Finite-size gap criteria for a qutrit chain with a matrix-product ground state

On an infinite chain with the states |0⟩, |1⟩, |2⟩, Ω has amplitudes ⋯A(s₁)A(s₂)⋯, where
A(0) = [[0,1], [0,1]]
A(1) = [[0,2], [1,1]]
A(2) = [[1,0], [1,1]]
In H = Σhᵢ, each h projects 2 adjacent sites on the kernel of their density matrix in Ω. Bound the bulk gap Δ.

All bounds are rounded outwards (lower ones down, upper ones up). The percentage width comes from the printed bounds.

The entries of A(s₁)A(s₂) give the 2-site states that occur in Ω:
(1,1): |01⟩ + |02⟩ + 2|11⟩ + 2|12⟩ + |22⟩
(1,2): |00⟩ + |01⟩ + |02⟩ + 2|10⟩ + 2|11⟩ + 2|12⟩ + |20⟩ + 2|21⟩
(2,1): |01⟩ + |02⟩ + |11⟩ + 2|12⟩ + |21⟩ + 2|22⟩
(2,2): |00⟩ + |01⟩ + |02⟩ + 2|10⟩ + 3|11⟩ + |12⟩ + 2|20⟩ + 3|21⟩ + |22⟩
They span 4 of 9 dimensions. Products of length 2 span all 2×2 matrices and 3 sites have exactly 4 zero-energy states. So on any longer stretch those differ only by their end indices, and Ω is the infinite chain's only one. The range of h is the orthogonal complement, spanned by these orthogonal vectors (squared norms in brackets):
φ₁ = |01⟩ − |02⟩ (2)
φ₂ = |00⟩ + |01⟩ + |02⟩ − |12⟩ − |20⟩ (5)
φ₃ = |01⟩ + |02⟩ − |11⟩ + 2|20⟩ − |21⟩ (8)
φ₄ = 2|00⟩ − |01⟩ − |02⟩ + 2|10⟩ − 2|21⟩ + 2|22⟩ (18)
φ₅ = 62|00⟩ − 13|01⟩ − 13|02⟩ − 55|10⟩ + 18|12⟩ + 18|20⟩ + 10|21⟩ − 10|22⟩ (8055)

H² is H plus anticommutators, and only those of overlapping terms can be negative. Projectors obey {h₁,h₂} ≥ −c(h₁ + h₂), where c² is the largest eigenvalue x < 1 of h₁h₂. Its distinct blocks with such an x above 0:
On the 27 states connected to |000⟩ h₁ and h₂ have ranks 15 and 15; x = 0.809
So c ≤ 0.9: H² ≥ (1 − 2c)H has coefficient −4/5 and fails.

Finite-size criteria. Let εₘ be the least nonzero level of m consecutive terms. Here ε₅ ≥ 0.0894, so for weights wⱼ the translates of (Σwⱼhⱼ)² sum to at least ε₅(Σwⱼ)²H/5, by Cauchy–Schwarz. That sum counts the products of terms n apart with weight qₙ = Σwⱼwⱼ₊ₙ. Compared with q₁H², it lacks only products of commuting terms, which are ≥ 0, and h² = h bounds its excess.
Knabe's flat weights: w = (1, 1, 1, 1, 1), q = (5, 4, 3, 2, 1), so 4H² + H ≥ (5²/5)·0.0894H, which is empty unless ε₅ > 1/5.
Gosset and Mozgunov's j(m + 1 − j): w = (5, 8, 9, 8, 5), q = (259, 224, 154, 80, 25), so 224H² + 35H ≥ (35²/5)·0.0894H, which is empty unless ε₅ > 1/7.

The transfer map E(X) = ΣA(s)XA(s)ᵀ is [[1,0,0,5], [1,1,2,3], [1,2,1,3], [2,2,2,3]] on X₁₁,X₁₂,X₂₁,X₂₂. From (x + 1)(x − 1)(x² − 6x − 13) = 0 its top eigenvalue is λ = 3 + √22, with left eigenvector L = [[1,1], [1,2.345]] and right R = [[1,1.069], [1.069,1.338]]. The next in modulus is −1.69, so the correlation length is 0.660.

Upper bound. Superpose, with phases zˣ = e^(ikx), the states in which site x has B in place of A, where B(0) = 0, B(1) = 3e₂₁ − e₂₂, B(2) = 3e₁₂ + e₂₁ + 2e₂₂ in matrix units eᵢⱼ. A term of H feels only the copies with B under it, and each φ contributes (from unrounded λ, L and R, here and below):
φ | N = ⟨φ|BA + zAB⟩ | tr(N†LNR)/‖φ‖²
φ₁ | 2ze₁₁ − 3ze₁₂ + 2ze₂₁ − 3ze₂₂ | 8.5904
φ₂ | 2ze₁₁ + (−3−3z)e₁₂ + (−2+3z)e₂₁ + (−2−4z)e₂₂ | 21.009 + 13.711 cos k
φ₃ | (−3−2z)e₁₁ + (3+3z)e₁₂ + (−1−2z)e₂₁ + (−3+3z)e₂₂ | 7.4193 − 4.7131 cos k
φ₄ | −4ze₁₁ + 5ze₁₂ + (2−8z)e₂₁ + 11ze₂₂ | 7.5672 + 2.2582 cos k
φ₅ | −16ze₁₁ + (54+29z)e₁₂ + (26−14z)e₂₁ + (−54+17z)e₂₂ | 0.45639 + 0.019700 cos k
The sum 45.042 + 11.276 cos k, over λ²tr(LR) = 371.19, is the energy per site: 0.09097 at k = π. Less their component 0.878 along Ω, copies 0,1,2,3 sites apart overlap by 0.652, −0.0980, 0.0224, −0.00476, and the Fourier sum of all overlaps is the squared norm per site, 0.9052. So Δ ≤ 0.101. The single mode Σₓe^(ikx)(Oₓ − ⟨O⟩)Ω with O = |2⟩⟨0| and k = π gives 0.227. Optimizing B on 1, 2, 3, 4, 5 sites (8, 24, 72, 216, 648 parameters, 3 s) gives Δ ≤ 0.0939, 0.09084, 0.09057, 0.09054, 0.09054 at k = π.

The lower bounds from each length follow, but no length makes a finite-size criterion positive. A semidefinite program also finds a γ for which H² − γH splits into positive m-term pieces and positive distant products, so Δ ≥ γ.
m | largest matrix | εₘ ≥ | unknowns in the program | γ | seconds
2 | 27 | 0.1004 | 15 | fails (≈ −0.037) | 0.01
3 | 81 | 0.0924 | 276 | 0.0868 | 0.2
4 | 243 | 0.0903 | 3003 | 0.09022 | 9.5
5 | 729 | 0.0894 | – | not run | 0.5

So 0.09022 ≤ Δ ≤ 0.09054, a width of 0.35% of the upper bound.

Multiplying A(2) by t and rebuilding h gives these brackets, from γ on 3 terms and B on 4 sites:
t | correlation length | Δ
1/3 | 1.02 | 0 to 0.0238
1/2 | 0.945 | 0 to 0.0366
1 | 0.660 | 0.0868 to 0.0906
2 | 0.543 | 0.0417 to 0.0423
3 | 0.817 | 0.00929 to 0.0138
So t = 1 has a larger gap than t = 2, despite its longer correlation length.